Making a bootstrap see the offset charge of a loop of three Josephson junctions

Superconducting islands 1 and 2 and the ground, 0, are joined by the junctions 1–0, 1–2 (area 0.5, two pairs at a time, flux phase π) and 2–0 (area 0.75). A junction of the default area, 1, has capacitance C and Josephson energy 3, in units of e²/2C. H = 4(n − g)ᵀc⁻¹(n − g) + V, where c is the capacitance matrix in units of C, nⱼ = −i ∂/∂φⱼ counts Cooper pairs, with no cut-off, the offset charges are g = (0.5, 0.25), and
  V = −3 cos φ₁ − 2.25 cos φ₂ + 1.5 cos(2φ₁ − 2φ₂).
Bound the ground energy E₀.

Bounds, including those on the charging energy, ε and the shift, are rounded outwards (lower ones down, upper ones up). Gaps and percentages come from the printed numbers.

Here c = [1.5, −0.5; −0.5, 1.25], so the charging energy at g = 0 is (40n₁² + 32n₁n₂ + 48n₂²)/13. With the offsets it is (40n₁² + 32n₁n₂ + 48n₂² − 48n₁ − 40n₂ + 17)/13. With uⱼ = exp(iφⱼ), n − g has the same commutators as n, so squares alone can't prove more than the ground energy at g = 0. But charges are integers, which makes each of these products P nonnegative:
  n₁(n₁ − 1), n₂(n₂ − 1), (n₁ + n₂)(n₁ + n₂ − 1), (n₁ − n₂)(n₁ − n₂ − 1)

Subtracting
  0.2n₁(n₁ − 1) + 0.1n₂(n₂ − 1)
leaves the charging energy (374n₁² + 320n₁n₂ + 467n₂² − 454n₁ − 387n₂ + 170)/130, which is at least 0.0685 for all real n. Its offset can only raise the energy, so E₀ ≥ 0.0685 + min ε, where ε is the local energy of any exp F under (374n₁² + 320n₁n₂ + 467n₂²)/130 + V. Take
  F = 0.54 cos φ₁ + 0.36 cos φ₂ − 0.08 cos(2φ₁ − 2φ₂)
  ∂₁F = −0.54 sin φ₁ + 0.16 sin(2φ₁ − 2φ₂)
  ∂₂F = −0.36 sin φ₂ − 0.16 sin(2φ₁ − 2φ₂)
  ε = (−228649 − 470100 cos φ₁ − 310950 cos φ₂ + 136323 cos 2φ₁ + 77760 cos(φ₁ + φ₂) − 77760 cos(φ₁ − φ₂) + 75654 cos 2φ₂ + 44208 cos(2φ₁ − φ₂) + 46224 cos(φ₁ − 2φ₂) + 70700 cos(2φ₁ − 2φ₂) − 46224 cos(3φ₁ − 2φ₂) − 44208 cos(2φ₁ − 3φ₂) + 16672 cos(4φ₁ − 4φ₂))/325000
A sum of squares proves ε ≥ −2.45, so E₀ ≥ −2.3815. On the charge states (0, 0), (0, 1), (1, 0), (1, 1), (2, 0),
  H = [17/13, −1.125, −1.5, 0, 0; −1.125, 25/13, 0, −1.5, 0; −1.5, 0, 9/13, −1.125, −1.5; 0, −1.5, −1.125, 49/13, 0; 0, 0, −1.5, 0, 81/13],
and the vector (0.8, 0.46, 1, 0.36, 0.2) gives E₀ ≤ −1.21.

Level L imposes ⟨O†O⟩ ≥ 0 on products of up to L of V's exponentials, or up to L − 1 and one charge, and ⟨O†PO⟩ ≥ 0 on products of up to L − 1. The duals are checked exactly. The gap is the distance to the best upper bound, relative to the shift E₀(g) − E₀(0) ≈ 0.181.

L | free moments | lower bound without P | with P | gap | seconds
1 | 23 | −2.73 | −2.73 | 6.3 | 0.03
2 | 138 | −1.8108 | −1.6380 | 0.29 | 0.9

A trial state with all |nⱼ| ≤ 15 gives E₀ ≤ −1.585. At g = 0, the last bound without P and a similar trial state put E₀(0) in [−1.8108, −1.7667], so the shift lies in [0.1287, 0.2258]. At level 2 the heaviest term with P is about 1.3 O†PO, with P = n₁(n₁ − 1) and O ≈ 1 − 0.2u₁ − 0.2u₁⁻¹, rounded to tenths and without any smaller terms.

kept at level 2 (selected cases) | lower bound | part of the full gain
no P | −1.8108 | 0%
only ⟨P⟩ ≥ 0 | −1.7977 | 7.6%
only single islands' P | −1.6380 | 100%
only P = n₁(n₁ − 1) | −1.7137 | 56.2%
only P = n₂(n₂ − 1) | −1.7237 | 50.4%
only P = (n₁ + n₂)(n₁ + n₂ − 1) | −1.7983 | 7.2%
everything | −1.6380 | 100%

The last optimum without P has ⟨n⟩ = g, and its least ⟨P⟩ is ⟨n₂(n₂ − 1)⟩ = −0.048, which no integer charge allows.

As the first offset varies, with the products P shifted to follow it:

g₁ | E₀, from level 2 and a trial state
0 | [−1.724, −1.665]
0.2 | [−1.694, −1.627]
0.4 | [−1.639, −1.585]
0.6 | [−1.657, −1.601]
0.8 | [−1.718, −1.651]